Effective mass along ∇z from the ground state's density, in an orthorhombic lattice with space group Pmn2₁

In the infinite continuum, H = −∇² + (∇²√ρ)/√ρ has ground state √ρ, where

ρ = 1 + 0.2 C₁ − 0.3 C₂ − 0.3 C₃ − 0.3 C₄
C₁ = cos y
C₂ = cos x sin y
C₃ = cos x cos z
C₄ = sin y sin z

The coordinates are the phases of the reciprocal basis vectors, in which ∇² = ∂x² + 1.5∂y² + 2∂z². For small k along ∇z the lowest band is φ|k|². Bound φ = m/m*, which is also a mean-field condensate's superfluid fraction at this density.

Bounds are rounded outwards (lower ones down, upper ones up). Percentages come from the printed numbers.

For periodic u, the state √ρ exp(iκ(z + u)) has energy κ²J, where J = ⟨ρ|∇(z + u)|²⟩ is a mean over the cell. The best u is exact to order κ², so φ = min J/2. Subdividing the cell proves 0.23 ≤ ρ ≤ 1.77, so φ ≥ 0.23. By Cauchy–Schwarz, any conserved current also gives a lower bound. A uniform one gives φ ≥ 1/⟨1/ρ⟩ ≥ 0.89, and straight streamlines (Leggett) the mean of each line's harmonic mean, φ ≥ 0.95. At fixed z, ρ averages to 1, so no u(z) improves on φ ≤ 1.

Any u has a residual r = ∇·ρ∇(z + u), and correcting it would lower J by exactly ⟨r (−∇·ρ∇)⁻¹ r⟩. Replacing ρ there by its extremes puts the minimum between J − R/0.23 and J − R/1.77, where R = ⟨r (−∇²)⁻¹ r⟩. These 13 waves are needed, with −∇²f = tf:

wave | t | mean square
f₁ = cos x sin z | 3 | 1/4
f₂ = sin y cos z | 3.5 | 1/4
f₃ = cos x sin y | 2.5 | 1/4
f₄ = cos x cos z | 3 | 1/4
f₅ = sin y sin z | 3.5 | 1/4
f₆ = cos x cos y sin z | 4.5 | 1/8
f₇ = cos 2x sin y sin z | 7.5 | 1/8
f₈ = sin 2y cos z | 8 | 1/4
f₉ = sin 2z | 8 | 1/2
f₁₀ = cos x cos 2y cos z | 9 | 1/8
f₁₁ = cos x sin y cos 2z | 10.5 | 1/8
f₁₂ = cos 2x sin 2z | 12 | 1/4
f₁₃ = cos 2y sin 2z | 14 | 1/4

∇z·∇C₁ = 0, ∇z·∇C₂ = 0, ∇z·∇C₃ = −2 f₁ and ∇z·∇C₄ = 2 f₂. So u = 0 has r = 0.6 f₁ − 0.6 f₂ and R = 0.6²×(1/4)/3 + 0.6²×(1/4)/3.5 ≈ 0.05571, giving 0.878 ≤ φ ≤ 0.985, which gains nothing from below. Next vary u in f₁ and f₂.

−∇·(C₁∇f₁) = 3 f₆
−∇·(C₂∇f₁) = f₅ + 2 f₇
−∇·(C₃∇f₁) = f₉ + (3/2) f₁₂
−∇·(C₄∇f₁) = (1/2) f₃ − (5/2) f₁₁
−∇·(C₁∇f₂) = (5/2) f₈
−∇·(C₂∇f₂) = f₄ − (5/2) f₁₀
−∇·(C₃∇f₂) = (3/4) f₃ + (11/4) f₁₁
−∇·(C₄∇f₂) = f₉ − (7/4) f₁₃

With coefficients c₁ and c₂, J = 2 − 0.3 c₁ + 0.3 c₂ + 0.75 c₁² + 0.875 c₂². Near its minimum, u = 0.2 f₁ − 0.17 f₂ has J ≈ 1.94429 and
r = −0.005 f₂ − 0.00825 f₃ − 0.051 f₄ + 0.06 f₅ − 0.12 f₆ + 0.12 f₇ + 0.085 f₈ + 0.009 f₉ + 0.1275 f₁₀ − 0.29025 f₁₁ + 0.09 f₁₂ + 0.08925 f₁₃.
Then R ≈ 0.00289 (its largest parts being 35% from f₁₁, 14% from f₆ and 8.9% from f₅), so 0.9658 ≤ φ ≤ 0.9714. The best u has the symmetry of ∇z·∇ρ, and all such waves up to a cutoff give:

symmetrized waves in u | J/2 ≤ | φ ≥ | φ ≤ | width/(1 − φ) | time
6 with t ≤ 3.5 | 0.9719 | 0.9664 | 0.9712 | 16% | 1 ms
18 with t ≤ 8 | 0.9715 | 0.9677 | 0.9710 | 11% | 1 ms
43 with t ≤ 15 | 0.97048 | 0.97021 | 0.97045 | 0.81% | 2 ms
101 with t ≤ 27 | 0.970405 | 0.970371 | 0.970401 | 0.10% | 3 ms
224 with t ≤ 48 | 0.9703946 | 0.9703924 | 0.9703944 | 0.0068% | 5 ms
499 with t ≤ 82.5 | 0.97039386 | 0.97039376 | 0.97039385 | 0.00030% | 17 ms

So 1.03050941 ≤ m*/m ≤ 1.03050952. Second order in ρ − 1 gives 1 − 0.05571/2, which is provably too high, by about 5.9% of 1 − φ. Along ∇x, φ lies in [0.9825, 0.9826], so that direction is lighter. Along ∇y, φ lies in [0.9541, 0.9542], so that direction is heavier.

Changing the modulation gives:

ρ | second order | certified φ
1 + 0.1 C₁ − 0.15 C₂ − 0.15 C₃ − 0.15 C₄ | 0.9930 | [0.9929, 0.9930]
1 − 0.3 C₂ − 0.3 C₃ − 0.3 C₄ | 0.9721 | [0.9708, 0.9709]
1 + 0.2 C₁ − 0.3 C₃ − 0.3 C₄ | 0.9721 | [0.9710, 0.9711]
1 + 0.2 C₁ − 0.3 C₂ − 0.3 C₄ | 0.9871 | [0.9865, 0.9866]
1 + 0.2 C₁ − 0.3 C₂ − 0.3 C₃ | 0.9850 | [0.9842, 0.9843]